Two-electron density-matrix bounds for thioformamide (H₂NCHS) with its H1–N–C–S dihedral at 100°, (8e, 8o)

The model geometry is planar Cs, with these bond lengths in Å: C–N 1.34; C–S 1.64; N–H1 1.01; N–H2 1.01; C–H3 1.10. Angles: S–C–N 126°, H1–N–C 122°, H2–N–C 119°, H3–C–N 112°. Dihedral: H1–N–C–S 180°. From there the two halves turn rigidly about C–N, until the dihedral H1–N–C–S is 100°. H is the Coulomb Hamiltonian of 8 electrons in the 8 natural orbitals of a singlet CASSCF/cc-pVDZ solution, with 12 inner orbitals kept full. This finite model is defined by its integrals in double precision, and its lower bounds say nothing about the continuum.

Orbitals (main atomic weights):
1: σ(C–N); N 2p 45%, C 2s 22%, C 2p 21%
2: σ(C–H3); H3 1s 40%, C 2p 35%
3: σ(C–S); S 3p 49%, C 2p 37%
4: π(C–S); S 3p 58%, C 2p 40%
5: π*(C–S); C 2p 56%, S 3p 40%
6: σ*(C–S); S 3p 39%, C 2s 28%, C 2p 15%
7: σ*(C–H3); H3 1s 49%, C 2p 32%
8: σ*(C–N); C 2p 38%, N 2p 26%, N 2s 17%

The determinant Φ with occupations |22220000⟩ lies at −491.5443 hartree. E is H's lowest singlet eigenvalue, in millihartree (mEh) from there, and −E will be called the correlation energy. How closely does each positivity condition bound E, and what does it forbid?

Energy bounds are rounded outwards (lower ones down, upper ones up). The gaps and percentages that follow come from the printed numbers, and are rounded down where marked ≥.

⟨H⟩ is linear in the one- and two-electron density matrices (the moments), so its minimum under conditions that every state obeys is a lower bound, here certified in interval arithmetic. The minimizing moments are called the optimum. With annihilators a, occupations n = a†a and their total N, ⟨B†B⟩ ≥ 0 for any linear combination B of monomials aa (D), a†a† (Q) or a†a (G). For aaa (T1) or a†aa (T2), the three-electron terms cancel in ⟨B†B + BB†⟩ ≥ 0. The moments are spin-invariant, and obey the sum rules ⟨X(N − 8)⟩ = ⟨XS_z⟩ = 0 for X = 1 or a†a. So the 8 electrons form 10 singlet and 18 triplet pairs, as do the 8 holes. The 1,108 distinct moments fill blocks of these sizes.
operators | size
D, Q, spin 0 | 36
D, Q, spin 1 | 28
G, spin 0 | 64
G, spin 1 | 64
T1, spin 1/2 | 168
T1, spin 3/2 | 56
T2, spin 1/2 | 512
T2, spin 3/2 | 224

H couples Φ by V = 128 mEh to a function with occupations |22202000⟩ that lies Δ = 556 above it, so those two alone reach about Δ/2 − √(V² + Δ²/4) = −28. Full CI (1,764 singlet functions) gives a state Ψ with the leading weights |22220000⟩ 0.928, |22202000⟩ 0.031, |22111100⟩ 0.011, |20220020⟩ 0.0045, |22020200⟩ 0.0038, |02220002⟩ 0.0038 and occupations 1.986, 1.978, 1.972, 1.917, 0.085, 0.028, 0.021, 0.014. Ψ proves E ≤ −102.354 and is numerically exact, so a lower bound's gap to that is its own slack. Among cheaper upper bounds, CISD (153 functions) gives −96.2, CISDT (569 functions) gives −97.1 and CISDTQ (1,195 functions) gives −102.157.

In the ladder, Pauli caps each spin orbital at one electron. An eigenvalue is the least value of a condition's mean square over B with coefficients of norm 1, and the last column has those below −10⁻⁵ of the next two conditions, at each optimum.
conditions | E ≥ | gap | gap over −E | seconds | eigenvalues
D | −3577 | 3474.646 | 3395% | 0.7 | Q −2.9, G −11
D+Pauli | −2397 | 2294.646 | 2242% | 0.6 | Q −1.0, G −5.4
DQ | −535 | 432.646 | 423% | 0.8 | G −1.4, T1 −0.21
DG | −119.82 | 17.466 | 17% | 0.9 | Q −0.037, T1 −0.034
DQG | −116.46 | 14.106 | 14% | 1.3 | T1 −0.0077, T2 −0.011
DQG+T1 | −105.83 | 3.476 | 3.4% | 2.5 | T2 −0.0017
DQG+T2 | −102.752 | 0.398 | 0.39% | 33 | –
DQG+T1+T2 | −102.752 | 0.398 | 0.39% | 31 | –

D alone lets orbital 1 [σ(C–N)] hold 3.78 electrons, and Pauli closes 34% of the D gap.

The D+Pauli optimum violates Q, for example on orbital 1 [σ(C–N)]. For B = a†₁↑a†₁↓, B†B = (1−n₁↑)(1−n₁↓) = 1 − n₁↑ − n₁↓ + n₁↑n₁↓ has the mean 0.005 in Ψ, but −0.943 in that optimum. In all, Q closes 81% of the D+Pauli gap. Imposing this inequality alone gives E ≥ −2110, or 15% of the gain from Q.

The DQ optimum violates G, for example on orbitals 1 [σ(C–N)], 4 [π(C–S)], 5 [π*(C–S)] and 8 [σ*(C–N)]. Take B₁ = a†₅↑a₄↑, B₂ = a†₄↓a₅↓ and B₃ = a†₁↑a₈↑.
rounded mean of | Ψ | DQ
B₁†B₁ = n₄↑(1−n₅↑) = n₄↑ − n₄↑n₅↑ | 0.956 | 0.909
B₂†B₂ = (1−n₄↓)n₅↓ = n₅↓ − n₄↓n₅↓ | 0.040 | 0.090
B₃†B₃ = (1−n₁↑)n₈↑ = n₈↑ − n₁↑n₈↑ | 0.006 | 0.074
B₁†B₂ = a†₄↑a₅↑a†₄↓a₅↓ = a†₄↑a†₄↓a₅↓a₅↑ | −0.176 | −0.304
B₁†B₃ = a†₄↑a₅↑a†₁↑a₈↑ = −a†₁↑a†₄↑a₈↑a₅↑ | 0.006 | 0.242
B₂†B₃ = a†₅↓a₄↓a†₁↑a₈↑ = −a†₁↑a†₅↓a₈↑a₄↓ | −0.003 | 0.002
For B = B₁ + 2B₂ − 2B₃, the last column gives ⟨B†B⟩ = 0.909 + 4×0.090 + 4×0.074 − 4×0.304 − 4×0.242 − 8×0.002 = −0.635, against 0.436 in Ψ. In all, G closes 97% of the DQ gap. Imposing this 3×3 block alone gives E ≥ −526, or 2.2% of the gain from G. All of G on these 4 orbitals gives E ≥ −498, or 8.8% of that gain.

The DG optimum violates Q, for example on orbitals 2 [σ(C–H3)], 4 [π(C–S)] and 5 [π*(C–S)]. Take B₁ = a†₅↑a†₅↓, B₂ = a†₄↑a†₄↓ and B₃ = a†₂↑a†₂↓.
rounded mean of | Ψ | DG
B₁†B₁ = (1−n₅↑)(1−n₅↓) = 1 − n₅↑ − n₅↓ + n₅↑n₅↓ | 0.950 | 0.948
B₂†B₂ = (1−n₄↑)(1−n₄↓) = 1 − n₄↑ − n₄↓ + n₄↑n₄↓ | 0.033 | 0.038
B₃†B₃ = (1−n₂↑)(1−n₂↓) = 1 − n₂↑ − n₂↓ + n₂↑n₂↓ | 0.007 | 0.009
B₁†B₂ = a₅↓a₅↑a†₄↑a†₄↓ = a†₄↑a†₄↓a₅↓a₅↑ | −0.176 | −0.186
B₁†B₃ = a₅↓a₅↑a†₂↑a†₂↓ = a†₂↑a†₂↓a₅↓a₅↑ | −0.016 | −0.059
B₂†B₃ = a₄↓a₄↑a†₂↑a†₂↓ = a†₂↑a†₂↓a₄↓a₄↑ | 0.003 | −0.009
For B = B₁ + 3B₂ + 3B₃, the last column gives ⟨B†B⟩ = 0.948 + 9×0.038 + 9×0.009 − 6×0.186 − 6×0.059 − 18×0.009 = −0.261, against 0.212 in Ψ. In all, Q closes 19% of the DG gap. Imposing this 3×3 block alone gives E ≥ −119.57, or 7.4% of the gain from Q. All of Q on these 3 orbitals gives E ≥ −119.57, or 7.4% of that gain.

The DQG optimum violates T1, for example on orbitals 1 [σ(C–N)], 4 [π(C–S)], 5 [π*(C–S)] and 8 [σ*(C–N)]. Take B₁ = a₈↓a₈↑a₄↑ and B₂ = a₈↓a₅↑a₁↑ (braces are anticommutators).
rounded mean of | Ψ | DQG
{B₁†, B₁} = n₄↑n₈↑n₈↓ + (1−n₄↑)(1−n₈↑)(1−n₈↓) = 1 − n₄↑ − n₈↑ − n₈↓ + n₄↑n₈↑ + n₄↑n₈↓ + n₈↑n₈↓ | 0.0453 | 0.0503
{B₂†, B₂} = n₁↑n₅↑n₈↓ + (1−n₁↑)(1−n₅↑)(1−n₈↓) | 0.0020 | −0.0004
{B₁†, B₂} = [n₈↓ + (1−n₈↓)]a†₄↑a†₈↑a₅↑a₁↑ = a†₄↑a†₈↑a₅↑a₁↑ | 0.0065 | 0.0083
The last column's −0.0004 for B₂ is already impossible, and the cross term makes it worse. For B = B₁ − 4B₂, ⟨B†B + BB†⟩ = 0.0503 − 16×0.0004 − 8×0.0083 = −0.0225, against 0.0253 in Ψ. In all, T1 closes 75% of the DQG gap. Imposing this 2×2 block alone gives E ≥ −116.30, or 1.5% of the gain from T1. All of T1 on these 4 orbitals gives E ≥ −116.12, or 3.2% of that gain.

The DQG optimum violates T2, for example on orbitals 3 [σ(C–S)], 4 [π(C–S)], 5 [π*(C–S)] and 6 [σ*(C–S)]. Take B₁ = a†₄↓a₅↑a₃↑ and B₂ = a†₅↓a₆↑a₅↑.
rounded mean of | Ψ | DQG
{B₁†, B₁} = n₃↑(1−n₄↓)n₅↑ + (1−n₃↑)n₄↓(1−n₅↑) = n₄↓ − n₃↑n₄↓ + n₃↑n₅↑ − n₄↓n₅↑ | 0.0396 | 0.0440
{B₂†, B₂} = n₅↑(1−n₅↓)n₆↑ + (1−n₅↑)n₅↓(1−n₆↑) | 0.0051 | 0.0020
{B₁†, B₂} = −[n₅↑ + (1−n₅↑)]a†₃↑a†₅↓a₆↑a₄↓ = −a†₃↑a†₅↓a₆↑a₄↓ | 0.0105 | 0.0129
In the last column the cross term's size exceeds the Cauchy–Schwarz limit √(0.0440×0.0020) = 0.0094. For B = B₁ − 3B₂, ⟨B†B + BB†⟩ = 0.0440 + 9×0.0020 − 6×0.0129 = −0.0154, against 0.0225 in Ψ. In all, T2 closes 97% of the DQG gap. Imposing this 2×2 block alone gives E ≥ −116.39, or 0.5% of the gain from T2. All of T2 on these 4 orbitals gives E ≥ −115.96, or 3.6% of that gain.

T2 closes 89% of the DQG+T1 gap. Its eigenvalue −0.0017 at that optimum belongs to B = 0.29 n₈↑a₁↑ + 0.28 n₈↓a₁↑ + 0.26 n₆↑a₃↑ + 0.23 a†₅↑a₆↑a₄↑ + 0.19 n₇↑a₂↑ + …

The optima's moments, here and above, are uncertified. In this selection, n with no arrow counts both spins, and S is an orbital's spin.
rounded mean of | Ψ | DQG+T1+T2 | DQG+T1 | DQG | DQ
n₁ | 1.986 | 1.986 | 1.985 | 1.981 | 1.853
n₂ | 1.978 | 1.978 | 1.976 | 1.973 | 1.833
n₃ | 1.972 | 1.971 | 1.969 | 1.968 | 1.823
n₄ | 1.917 | 1.917 | 1.915 | 1.908 | 1.820
n₅ | 0.085 | 0.085 | 0.088 | 0.094 | 0.181
n₆ | 0.028 | 0.029 | 0.031 | 0.032 | 0.175
n₇ | 0.021 | 0.021 | 0.022 | 0.026 | 0.167
n₈ | 0.014 | 0.014 | 0.014 | 0.018 | 0.148
a†₅↑a†₅↓a₄↓a₄↑ | −0.176 | −0.176 | −0.177 | −0.180 | −0.304
a†₇↑a†₇↓a₂↓a₂↑ | −0.069 | −0.069 | −0.069 | −0.072 | −0.147
a†₆↑a†₆↓a₃↓a₃↑ | −0.064 | −0.065 | −0.067 | −0.072 | −0.138
S₄·S₅ | −0.009 | −0.009 | −0.009 | −0.007 | −0.008
S₃·S₆ | −0.008 | −0.008 | −0.009 | −0.010 | −0.001

So −102.752 ≤ E ≤ −102.354. CISD provably holds at least 96.2/116.46 ≥ 82.6% of the correlation energy by DQG, and 96.2/102.752 ≥ 93.6% by DQG+T1+T2.